A two-dimensional donor with mass ratio 5, odd in x: a lower bound from the local energy, built term by term

An electron moves in the xz plane at distance r from a charge 1 fixed at the origin, and at distance ρ from the z axis. Its mass is 5 along z and 1 across, so throughout, the z terms of ∇² and of products of gradients are divided by 5. E is the lowest level that is odd in x. In the crystal's effective atomic units
  H = −∇²/2 + V, with V = −1/r.
A large variational calculation gives E ≈ −0.308597 (computed), and the continuum for this symmetry starts at 0. The task is to prove a lower bound without a basis set.

The configurations are 0 ≤ ρ ≤ r. The lowest state is unique and has no nodes beyond those that its symmetry forces, so it is χ times a function of r and ρ², where χ = x. As ∇²χ = 0, ∇²(χf) = χΔf, where Δf = ∇²f + 2∇χ·∇f/χ. Then, off the axis,
  |∇r|² = 1/5 + 4ρ²/(5r²), |∇ρ|² = 1, ∇r·∇ρ = ρ/r, Δr = 3/r − 4ρ²/(5r³), Δρ = 2/ρ.

The local energy of φ = χ exp(−S) is
  W = Hφ/φ = V + ΔS/2 − |∇S|²/2.
For any state ψ of this form, integration by parts gives ⟨ψ|H − W|ψ⟩ = ∫|∇ψ − ψ∇φ/φ|²/2 ≥ 0, so E ≥ inf W (Barta's inequality). Here S must be finite inside the region. It may have cusps, but no kink across a line, which would add a delta function to W. W is concave in the coefficients of S, so optimizing them is a convex problem with one constraint for each configuration, and only a few constraints are active. Adding a multiple of f to S changes W at the rate Δf/2 − ∇S·∇f. It can raise the best bound by at most its coefficient times the sum of these rates, weighted by the active constraints' Lagrange multipliers. Limits are for ε → 0⁺. Where W diverges, the constraint is that its leading coefficient is not negative, and the rates are those of that coefficient. The rates use the printed coefficients. Multipliers and optimized values are only computed. The multipliers add up to 1, apart from those where W diverges, and negligible ones are left out. “Proved” means that W ≥ the bound, with its denominators cleared, was verified rigorously for all configurations by Bernstein subdivision. Proved bounds are rounded down, and the gaps and their percentages come from the bounds and E as printed.

Start with S = αr, for which
  W = (3α − 2)/(2r) − 2αρ²/(5r³) − α²/10 − 2α²ρ²/(5r²).
With α = 0.91, E ≥ −0.415 is proved, which leaves a gap of 0.11 to the computed E.
At the optimum, the active constraints are:
  (1) r = 1, ρ = 1 (perpendicular to the axis): W = −0.5α² + 1.1α − 1, multiplier 0.83
  (2) r = 1/ε, ρ = 1/ε (far away, perpendicular to the axis): W → −α²/2, multiplier 0.17
Constraint (1) lies on r = ρ, where
  W = (11α − 10)/(10ρ) − α²/2.

Each new term comes from a scan of simple ones, with constants sized from the variational wave function. Every candidate in turn is added, with all the coefficients roughly optimized, and one is picked by how much of the gap it closes, with a penalty for a long Δf. The other candidates shown are sampled afterwards, favouring those that gain, but leaving out any that beat it or nearly tie. Pairs of the candidates shown are tried too, though some may be skipped. A pair is kept only if it looks clearly better than those tried that include the term picked and have no tiny coefficient. The search also tries dropping a term that it added earlier, or changing any constant in it. These tries are reported only when they are adopted.

Round 1. About 40 candidates are tried for a term βf, including these:
  f = ρ⁶/r⁵, Δf = 42ρ⁴/r⁵ − 69ρ⁶/r⁷ + 28ρ⁸/r⁹.
  f = ρ², Δf = 6. It makes ε²W → −2β² at r = 1/ε, ρ = 1/ε, so β = 0.
  f = ρ⁴/r³, Δf = 20ρ²/r³ − 153ρ⁴/(5r⁵) + 12ρ⁶/r⁷.
  f = ρ⁴/(2 + r)³, Δf = 20ρ²/(2 + r)³ − 33ρ⁴/(r(2 + r)⁴) + 12ρ⁶/(5r³(2 + r)⁴) + 48ρ⁶/(5r²(2 + r)⁵) + 12ρ⁴/(5(2 + r)⁵).
With all the coefficients optimized again:
  f | rates at (1), (2) | weighted sum | best β | bound
  ρ⁶/r⁵ | −0.41, −0.91 | −0.50 | −0.076 | −0.379
  ρ⁴/r³ | −0.21, −0.91 | −0.33 | −0.14 | −0.369
  ρ⁴/(2 + r)³ | 0.11, −0.91 | −0.063 | no gain (meaning under about 1% of what is left to gain)
Keep ρ⁴/r³, so that S = αr + βρ⁴/r³.
With β = −0.14 and α = 1, E ≥ −0.37 is proved, which leaves a gap of 0.061.
At the optimum, the active constraints are:
  (1) r = 1/ε, ρ = 1/ε (far away, perpendicular to the axis): W → −α²/2 − αβ − β²/2, multiplier 1
  (2) r = 1.14ε, ρ = ε (at the origin, at 61° to the axis): the coefficient of 1/ε in W, multiplier 0.59
  (3) r = ε, ρ = ε (at the origin, perpendicular to the axis): εW → 1.1α + 0.7β − 1, multiplier 0.22

Round 2. About 40 candidates are tried for a term γf, including these:
  f = rρ²/(5 + r²), Δf = 6r/(5 + r²) + 7ρ²/(r(5 + r²)) − 4ρ⁴/(5r³(5 + r²)) − 76rρ²/(5(5 + r²)²) − 16ρ⁴/(5r(5 + r²)²) + 8r³ρ²/(5(5 + r²)³) + 32rρ⁴/(5(5 + r²)³).
  f = ρ²/(5 + r²), Δf = 6/(5 + r²) − 72ρ²/(5(5 + r²)²) + 8r²ρ²/(5(5 + r²)³) + 32ρ⁴/(5(5 + r²)³).
  f = ρ². It makes ε²W → −2γ² at r = 1/ε, ρ = 1/ε, so γ = 0.
  f = ln(1 + r), Δf = 3/(r(1 + r)) − 4ρ²/(5r³(1 + r)) − 1/(5(1 + r)²) − 4ρ²/(5r²(1 + r)²).
  f = ρ²/(20 + r²), Δf = 6/(20 + r²) − 72ρ²/(5(20 + r²)²) + 8r²ρ²/(5(20 + r²)³) + 32ρ⁴/(5(20 + r²)³).
  f = ρ⁴/(1 + r)³, Δf = 20ρ²/(1 + r)³ − 33ρ⁴/(r(1 + r)⁴) + 12ρ⁶/(5r³(1 + r)⁴) + 48ρ⁶/(5r²(1 + r)⁵) + 12ρ⁴/(5(1 + r)⁵).
With all the coefficients optimized again:
  f | rates at (1), (2), (3) | weighted sum | best γ | bound
  rρ²/(5 + r²) | −0.86, 0, 0 | −0.86 | −0.090 | −0.344
  ρ²/(5 + r²) | 0, 0, 0 | 0 | no gain
  ln(1 + r) | 0, 1.0, 1.1 | 0.83 | 0.17 | −0.345
  ρ²/(20 + r²) | 0, 0, 0 | 0 | no gain
  ρ⁴/(1 + r)³ | −0.86, 0, 0 | −0.86 | −0.12 | −0.339
Keep ρ⁴/(1 + r)³, so that S = αr + βρ⁴/r³ + γρ⁴/(1 + r)³.
With γ = −0.12, β = −0.3 and α = 1.223, E ≥ −0.34 is proved, which leaves a gap of 0.031.
At the optimum, the active constraints are:
  (1) r = 1.9, ρ = 1.9 (perpendicular to the axis): multiplier 0.74
  (2) r = 1, ρ = 0.8 (at 53° to the axis): multiplier 0.26
  (3) r = 1.3ε, ρ = ε (at the origin, at 50° to the axis): the coefficient of 1/ε in W, multiplier 0.045

Round 3. About 40 candidates are tried for a term δf, including these:
  f = ρ⁶/r⁵.
  f = ρ²/(2 + r²), Δf = 6/(2 + r²) − 72ρ²/(5(2 + r²)²) + 8r²ρ²/(5(2 + r²)³) + 32ρ⁴/(5(2 + r²)³).
  f = ρ⁴/r², Δf = 20ρ²/r² − 104ρ⁴/(5r⁴) + 32ρ⁶/(5r⁶). It makes ε²W → −2δ² at r = 1/ε, ρ = 1/ε, so δ = 0.
  f = ρ²/(r(5 + r)), Δf = 6/(r(5 + r)) − 33ρ²/(5r³(5 + r)) + 12ρ⁴/(5r⁵(5 + r)) − 33ρ²/(5r²(5 + r)²) + 12ρ⁴/(5r⁴(5 + r)²) + 2ρ²/(5r(5 + r)³) + 8ρ⁴/(5r³(5 + r)³).
  f = ln(2 + r), Δf = 3/(r(2 + r)) − 4ρ²/(5r³(2 + r)) − 1/(5(2 + r)²) − 4ρ²/(5r²(2 + r)²).
  f = ln(2 + r² − ρ²), Δf = 2(2 − r² + ρ²)/(5(2 + r² − ρ²)²).
  f = ρ⁴/(5 + r)⁴, Δf = 20ρ²/(5 + r)⁴ − 44ρ⁴/(r(5 + r)⁵) + 16ρ⁶/(5r³(5 + r)⁵) + 16ρ⁶/(r²(5 + r)⁶) + 4ρ⁴/(5 + r)⁶.
With all the coefficients optimized again:
  f | rates at (1), (2), (3) | weighted sum | best δ | bound
  ρ⁶/r⁵ | −0.591, 1.47, 1.48 | 0.011 | no gain
  ρ²/(2 + r²) | −0.20, 0.31, 0 | −0.067 | −0.17 | −0.334
  ρ²/(r(5 + r)) | −0.059, 0.095, 0.23 | −0.0086 | −0.71 | −0.335
  ln(2 + r) | −0.103, 0.167, 0.486 | −0.011 | −0.16 | −0.338
  ln(2 + r² − ρ²) | 0.1, −0.039, 0 | 0.064 | 0.21 | −0.329
  ρ⁴/(5 + r)⁴ | 0.00069, 0.0030, 0 | 0.0013 | 1.6 | −0.337
Keep ln(2 + r² − ρ²), so that S = αr + βρ⁴/r³ + γρ⁴/(1 + r)³ + δ ln(2 + r² − ρ²).
With δ = 0.2, γ = −0.09, β = −0.235 and α = 1.128, E ≥ −0.33 is proved, which leaves a gap of 0.021.

So far, S = 1.128r − 0.235ρ⁴/r³ − 0.09ρ⁴/(1 + r)³ + 0.2 ln(2 + r² − ρ²)
gives E ≥ −0.33. The gap is 20% of the first one, and 6.9% of the binding energy. Optimized, all the terms give −0.329, and leaving out one that was added earlier would give:
  without ρ⁴/r³: −0.375
  without ρ⁴/(1 + r)³: −0.369

The search went further. Those steps are left out, as each gained little or was not proved, but they did lead to a better bound. The best one proved is E ≥ −0.3268, which leaves a gap of 0.018, and comes from
  S = 1.113r − 0.223ρ⁴/r³ − 0.09ρ⁴/(1 + r)³ + 0.2 ln(2 + r² − ρ²) − 0.03ρ²/(2 + r²).